Sturmian bounds for H₈⁷⁺ as a piece of the square lattice

Nuclei 1–8, each of charge 1, are fixed in the xy plane at (0,0), (1,0), (1,1), (2,1), (2,2), (3,2), (3,3) and (4,3), in units of 0.5. An electron in ℝ³, at distances r₁, …, r₈ from them, has H = −½Δ − 1/r₁ − … − 1/r₈ in atomic units. We enclose its ground energy E.

Bounds are rounded outwards (lower ones down, upper ones up), and the ratios Mv/v up for E's lower bound and down for its upper one. Gaps and percentages of −E come from the printed bounds.

The point group C₂h makes the sites within {1,8}, {2,7}, {3,6} and {4,5} equivalent. The table gives the distances Rᵢⱼ, the potential of the other charges Zⱼ, and ⟨H⟩ (rounded up) in each nucleus's own 1s orbital. Distances, overlaps and matrices are shown rounded, but used unrounded.
site | to 1 | to 2 | to 3 | to 4 | to 5 | to 6 | to 7 | to 8 | Σ Zⱼ/Rᵢⱼ | 1s energy
1 | 0 | 0.5 | 0.707 | 1.12 | 1.41 | 1.80 | 2.12 | 2.5 | 6.44 | −4.87
2 | 0.5 | 0 | 0.5 | 0.707 | 1.12 | 1.41 | 1.80 | 2.12 | 8.04 | −5.38
3 | 0.707 | 0.5 | 0 | 0.5 | 0.707 | 1.12 | 1.41 | 1.80 | 8.98 | −5.75
4 | 1.12 | 0.707 | 0.5 | 0 | 0.5 | 0.707 | 1.12 | 1.41 | 9.32 | −5.93
Site 4 gives E ≤ −5.93, and merging all 8 units of charge gives E ≥ −32.

In the inner product of −½Δ + k²/2, k/rᵢ = Σₙ Pᵢₙ/n, where Pᵢₙ projects on the n² Sturmians of shell n about site i (hydrogen orbitals, all with exponent k). So H ≥ −k²/2 exactly when K = Σ ZᵢPᵢₙ/n is at most k (Birman–Schwinger). Past shell N, replacing 1/n by 1/(N+1) raises K and gives a lower bound on E, while replacing it by 0 gives an upper bound. As Σₙ Pᵢₙ = 1, either leaves a finite matrix.

For N = 1, K ≤ 4 + ½Σ ZᵢPᵢ₁, and that sum's nonzero eigenvalues are those of Mᵢⱼ = S(Rᵢⱼ)Zⱼ, with the overlap S(R) = (1+kR)e^(−kR). For a positive v, the top one lies between the least and greatest (Mv)ᵢ/vᵢ (Collatz–Wielandt). At k = 5, S(0.5) = 0.287, S(0.707) = 0.132, S(1.12) = 0.025, S(1.41) = 0.0069, S(1.80) = 0.0012 and the rest are under 0.0005. Here are M, with its columns summed over equivalent sites, and a v:
M | 1,8 | 2,7 | 3,6 | 4,5 | v | Mv/v
1 | 1.000 | 0.288 | 0.133 | 0.031 | 1 | 1.453
2 | 0.288 | 1.001 | 0.294 | 0.157 | 1 | 1.740
3 | 0.133 | 0.294 | 1.025 | 0.419 | 1 | 1.872
4 | 0.031 | 0.157 | 0.419 | 1.287 | 1 | 1.896
So K ≤ 4 + 1.896/2 ≤ 5, and E ≥ −12.5.
For the upper bound, K ≥ Σ ZᵢPᵢ₁. At k = 2.9, S(0.5) = 0.575, S(0.707) = 0.392, S(1.12) = 0.166, S(1.41) = 0.084, S(1.80) = 0.033, S(2.12) = 0.015 and S(2.5) = 0.0059. Here are M, with its columns summed over equivalent sites, and a v:
M | 1,8 | 2,7 | 3,6 | 4,5 | v | Mv/v
1 | 1.006 | 0.590 | 0.426 | 0.250 | 3 | 2.919
2 | 0.590 | 1.033 | 0.659 | 0.558 | 4 | 2.997
3 | 0.426 | 0.659 | 1.166 | 0.967 | 5 | 2.915
4 | 0.250 | 0.558 | 0.967 | 1.575 | 5 | 3.138
So K reaches 2.915 ≥ 2.9, and E ≤ −4.205.

More shells, with k tuned, give these bounds in interval arithmetic. Only functions invariant under C₂h are needed, as the ground state is positive.
N | functions | tail 8/(N+1) | lower | upper | gap/(−E) | time
1 | 4 | 4 | −12.1 | −4.3 | 91% | 60 ms
2 | 16 | 8/3 | −9.37 | −6.46 | 34% | 50 ms
3 | 40 | 2 | −8.82 | −7.69 | 13% | 40 ms
4 | 80 | 8/5 | −8.68 | −8.26 | 4.9% | 60 ms
6 | 224 | 8/7 | −8.619 | −8.545 | 0.86% | 0.2 s
8 | 480 | 8/9 | −8.609 | −8.586 | 0.27% | 0.6 s
12 | 1456 | 8/13 | −8.6046 | −8.5992 | 0.063% | 5.6 s
13 | 1820 | 4/7 | −8.6043 | −8.5999 | 0.051% | 10 s
From N = 8 to 13 the gap falls like N^−3.4. The upper bound passes site 4's −5.93 by N = 2. An uncertified Ritz calculation in 380 Gaussians gives −8.6024.

A cut only misprices the weight beyond it. Here, uncertified, are the N = 13 trial state's weights ⟨Pᵢₙ⟩ in percent, the Gaussians' ⟨1/rᵢ⟩ = −∂E/∂Zᵢ, and the same derivative of the N = 2 lower bound.
site | n=1 | 2 | 3 | 4 | 5 | n>5 | ⟨1/rᵢ⟩ | at N=2
1 | 4.2 | 15.9 | 27.8 | 25.6 | 14.5 | 12.0 | 0.884 | 1.25
2 | 14.2 | 29.2 | 29.3 | 16.5 | 6.1 | 4.7 | 1.21 | 1.54
3 | 32.0 | 37.1 | 20.6 | 6.7 | 2.0 | 1.6 | 1.63 | 1.89
4 | 47.0 | 38.9 | 11.0 | 1.8 | 0.7 | 0.6 | 1.93 | 2.12
So ⟨−½Δ⟩ ≈ −8.602 + 2×0.884 + 2×1.21 + 2×1.63 + 2×1.93 ≈ 2.7. Cutting only some sites from 8 shells to 2 drops the lower bound from −8.609 to −8.982 for {1,8} (4.3% of −E), −8.792 for {2,7} (2.1%), −8.679 for {3,6} (0.81%) and −8.633 for {4,5} (0.28%).

Changing the charge of {1,8}, at N = 8:
charge | E
0.25 | [−7.307, −7.294]
0.5 | [−7.736, −7.720]
0.75 | [−8.170, −8.150]
1 | [−8.609, −8.586]
1.25 | [−9.056, −9.027]
1.5 | [−9.512, −9.477]
E is concave in it, with slope −2⟨1/r₁⟩. So the chords from 1 to 0.25 and 1.5 prove 0.85 ≤ ⟨1/r₁⟩ ≤ 0.926.